Temple and Lehmann bounds for the Cornell potential for charmonium in the s wave

In the continuum in three dimensions, H = −0.625∇² + V(r), in GeV and GeV⁻¹, for two quarks of mass 1.6, with V(r) = −0.4/r + 0.2r. Bound the lowest level E with ℓ = 0, using N-term polynomials in r times r e^(−0.8r) or in r² times r e^(−0.175r²) as reduced radial functions. Errors are relative to the kinetic energy.

Bounds are rounded outwards (lower ones down, upper ones up), and Temple's parameter ρ is rounded down. Errors and the gap come from the printed numbers.

Temple's bound, E ≥ ⟨H⟩ − σ²/(ρ − ⟨H⟩) with σ² = ⟨H²⟩ − ⟨H⟩², follows from (H − E)(H − ρ) ≥ 0. It needs a ρ above ⟨H⟩ and no higher than the rest of this sector's spectrum. Interval arithmetic shows V ≥ 1.276 − 0.0083106/sinh²(0.27r) − 1.5532074 sech²(0.27r). That Pöschl–Teller potential, a constant plus 0.625[α²s(s − 1)/sinh²(αr) − α²b(b + 1) sech²(αr)] with α = 0.27, s = 0.76 and b = 5.36, adds 0.625[−α²(b − s − 2n)²] to that constant for n nodes. It therefore has its second level at 1.276 + 0.625[−(0.27·2.6)²] ≈ 0.9680, so take ρ = 0.96. For reference, node counting gives 0.42848736 < E < 0.42848737, with a kinetic energy near 0.333. The tables give the N-term Ritz upper bound, that state's variance and Temple bound, and Lehmann's lower bound. Brackets give errors from the middle of the node count's interval.

For u = r e^(−0.8r), Hu/u = 0.6/r − 0.4 + 0.2r. ⟨1/r⟩ = 4/5 = 0.8 and ⟨r⟩ = 15/8 = 1.875, so ⟨H⟩ ≈ 0.455000. The square is 0.36/r² − 0.48/r + 0.4 − 0.16r + 0.04r², so ⟨H²⟩ ≈ 0.46080 − 0.38400 + 0.40000 − 0.30000 + 0.18750 ≈ 0.36430 and σ² ≈ 0.15728. Temple subtracts 0.15728/0.50500 ≈ 0.3114.
With u normalized and ru added, the matrices of 1, H and H² are S ≈ [[1, 1.875], [1.875, 4.6875]], H ≈ [[0.455, 0.7875], [0.7875, 2.80469]] and G ≈ [[0.3643, 0.0389375], [0.0389375, 2.62602]]. From the unrounded entries, Ritz's equation is λ² − 1.69333λ + 0.559767 ≈ 0. Lehmann's bound, the best Temple bound in the span, is the root below ρ of det(G − ρH − λ(H − ρS)), here λ² − 7.66501λ + 3.01354 ≈ 0.
N | Ritz | its σ² | its Temple bound | Lehmann
1 | 0.455 (8.0%) | 0.1573 | 0.143 (86%) | 0.143 (86%)
2 | 0.451 (6.8%) | 0.0872 | 0.279 (45%) | 0.415 (4.1%)
3 | 0.4306 (0.63%) | 0.00302 | 0.4248 (1.1%) | 0.4266 (0.57%)
4 | 0.42889 (0.12%) | 0.00653 | 0.416 (3.7%) | 0.4267 (0.54%)
6 | 0.428528 (0.012%) | 0.000188 | 0.42817 (0.095%) | 0.42837 (0.035%)
8 | 0.4284905 (0.00094%) | 0.0000849 | 0.42833 (0.047%) | 0.428461 (0.0079%)
At N = 8 (40 ms), the Ritz state's innermost 1% of probability carries 85% of σ², and its outermost 1% carries 3%. The node count's ρ = 1.028 would take Lehmann's bound to 0.4284853 (0.00062%).

For u = r e^(−0.175r²), Hu/u = −0.4/r + 0.65625 + 0.2r − 0.0765625r². ⟨1/r⟩ = √35/(5√π) ≈ 0.667558, ⟨r⟩ = 4√35/(7√π) ≈ 1.90731 and ⟨r²⟩ = 30/7 ≈ 4.28571, so ⟨H⟩ ≈ 0.442564. The square is 0.16/r² − 0.525/r + 0.2706640625 + 0.32375r − 0.06048828125r² − 0.030625r³ + 0.00586181640625r⁴, so ⟨H²⟩ ≈ 0.112000 − 0.350468 + 0.270664 + 0.617491 − 0.259235 − 0.333779 + 0.179443 ≈ 0.236116 and σ² ≈ 0.04025. Temple subtracts 0.04025/0.5174 ≈ 0.07779.
Adding r²u gives S ≈ [[1, 4.28571], [4.28571, 30.6122]], H ≈ [[0.442564, 1.88561], [1.88561, 21.6904]] and G ≈ [[0.236116, 0.919255], [0.919255, 19.7927]]. From the unrounded entries, Ritz's equation is λ² − 1.55786λ + 0.493580 ≈ 0. Lehmann's is λ² − 2.01746λ + 0.609030 ≈ 0.
N | Ritz | its σ² | its Temple bound | Lehmann
1 | 0.4426 (4.2%) | 0.0403 | 0.364 (19%) | 0.364 (19%)
2 | 0.4426 (4.2%) | 0.0400 | 0.365 (19%) | 0.369 (18%)
3 | 0.4331 (1.4%) | 0.0300 | 0.376 (16%) | 0.392 (11%)
4 | 0.4322 (1.1%) | 0.0288 | 0.377 (15%) | 0.392 (11%)
6 | 0.4305 (0.60%) | 0.0245 | 0.384 (13%) | 0.398 (9.2%)
8 | 0.4298 (0.39%) | 0.0219 | 0.388 (12%) | 0.400 (8.6%)
At N = 8 (60 ms), the Ritz state's innermost 1% of probability carries 82% of σ², and its outermost 1% carries 2%.

With ρ = 0.96, the tables give at best 0.428461 ≤ E ≤ 0.4284905, a gap of 0.0089%.